A wire network of seven cells at flux 1/12 per square

· 1 · · ·
· 2 · · ·
3 4 5 5 6
· 7 · · ·

Equal digits mark the unit squares of one cell, and thin wires follow the cells' outlines. With f = 1/12 flux quanta per square, bound the lowest eigenvalue λ of (−i d/ds − a)², where a is the vector potential along a wire and junctions are Kirchhoff. In a superconductor, λ sets the Little–Parks shift of Tc.

Bounds are rounded outwards (lower ones down, upper ones up). Percentages come from the printed bounds.

From the picture's lower left corner, the junctions are at A(1, 3), B(2, 3), C(1, 2), D(2, 2), E(4, 2), F(1, 1), G(2, 1), H(4, 1). A ring of length P whose flux is δ from an integer costs at least (2πδ/P)². Share out each wire's kinetic energy among rings:

cells enclosed | wires | P | flux | level | share | share×level ≥
1 | AB AB′ | 4 | 1/12 | π²/576 | 1/2 | 0.0085
6 | EH EH′ | 4 | 1/12 | π²/576 | 1/2 | 0.0085
3, 4 | CD CF′ DG FG | 6 | 1/6 | π²/324 | 1/2 | 0.0152
3, 4, 7 | CD CF′ DG FG′ | 8 | 1/4 | π²/256 | 1/2 | 0.0192
1, 2, 4, 5 | AB′ AC BD CF DE EH FG GH | 12 | 5/12 | 25π²/5184 | 1/2 | 0.0237
2, 4, 5, 6, 7 | AB AC BD CF DE EH′ FG′ GH | 14 | 1/2 | π²/196 | 1/2 | 0.0251

No wire's shares may exceed 1 in all, and each wire collects share×level from every ring through it. The phase θ is for later.

wire | cells beside it | ℓ | θ = 2πf∫x dy | share used | cost per probability
AB | 1, 2 | 1 | 0 | 1 | 0.0085 + 0.0251 = 0.0336
AB′ | 1 | 3 | −π/6 | 1 | 0.0085 + 0.0237 = 0.0322
AC | 2 | 1 | −π/6 | 1 | 0.0237 + 0.0251 = 0.0488
BD | 2 | 1 | −π/3 | 1 | 0.0237 + 0.0251 = 0.0488
CD | 2, 4 | 1 | 0 | 1 | 0.0152 + 0.0192 = 0.0344
CF | 3, 4 | 1 | −π/6 | 1 | 0.0237 + 0.0251 = 0.0488
CF′ | 3 | 3 | 0 | 1 | 0.0152 + 0.0192 = 0.0344
DE | 5 | 2 | 0 | 1 | 0.0237 + 0.0251 = 0.0488
DG | 4, 5 | 1 | −π/3 | 1 | 0.0152 + 0.0192 = 0.0344
EH | 5, 6 | 1 | −2π/3 | 1 | 0.0085 + 0.0237 = 0.0322
EH′ | 6 | 3 | −5π/6 | 1 | 0.0085 + 0.0251 = 0.0336
FG | 4, 7 | 1 | 0 | 1 | 0.0152 + 0.0237 = 0.0389
FG′ | 7 | 3 | π/6 | 1 | 0.0192 + 0.0251 = 0.0443
GH | 5 | 2 | 0 | 1 | 0.0237 + 0.0251 = 0.0488

The cheapest wire bounds the whole, so λ ≥ 0.0322, set by AB′ and EH. From above, London's trial state has constant modulus. If its phase winds (0, 0, 0, 0, 0, 0, 0) times around the cells, its loop currents 2πj obey Kirchhoff's equations, with lengths as resistances and winding − flux as the source:

4j₁ − j₂ = −1/12
−j₁ + 4j₂ − j₄ = −1/12
4j₃ − j₄ = −1/12
−j₂ − j₃ + 4j₄ − j₅ − j₇ = −1/12
−j₄ + 6j₅ − j₆ = −1/6
−j₅ + 4j₆ = −1/12
−j₄ + 4j₇ = −1/12

Thus j ≈ (−0.031817, −0.043937, −0.035982, −0.060595, −0.043147, −0.031620, −0.035982), and Σj×(right side) ≈ 0.027186. Times 4π², over the total length 24, this gives λ ≤ 0.04472. The windings (0, 0, 0, 0, 1, 0, 0) give the next-lowest value, 0.2052.

Solving on each wire gives an exact count. The levels below k² number Σ⌊kℓ/π⌋ plus the negative pivots of the Hermitian matrix with diagonal Σ cot kℓ and off-diagonals −Σexp(iθ)/sin kℓ.

Here every kℓ is below π, so only the pivots count.

k | pivots, A to H | count
0.2112 | 10.7, 6.99, 12.1, 9.58, 7.63, 7.53, 3.00, 0.00051 | 0
0.2113 | 10.7, 6.98, 12.1, 9.58, 7.63, 7.53, 2.99, −0.0044 | 1

The count gives 0.044605 ≤ λ ≤ 0.044648. The rings reach 72% of that upper bound, and London's exceeds it by 0.16%.

The three methods at this and other fields:

flux f | rings' bound, best shares | λ | London's bound | windings
1/16 | 0.0187 | 0.0251 to 0.0252 | 0.0252 | (0, 0, 0, 0, 0, 0, 0)
1/12 | 0.0332 | 0.044605 to 0.044648 | 0.0448 | (0, 0, 0, 0, 0, 0, 0)
1/8 | 0.0686 | 0.100 to 0.101 | 0.101 | (0, 0, 0, 0, 0, 0, 0)
3/16 | 0.0957 | 0.179 to 0.180 | 0.210 | (0, 0, 0, 0, 1, 0, 0)
1/4 | 0.116 | 0.223 to 0.224 | 0.279 | (0, 0, 0, 0, 1, 0, 0)
3/8 | 0.0986 | 0.297 to 0.298 | 0.397 | (0, 0, 0, 1, 1, 0, 0)
1/2 | 0.154 | 0.346 to 0.347 | 0.487 | (0, 1, 1, 0, 1, 1, 1)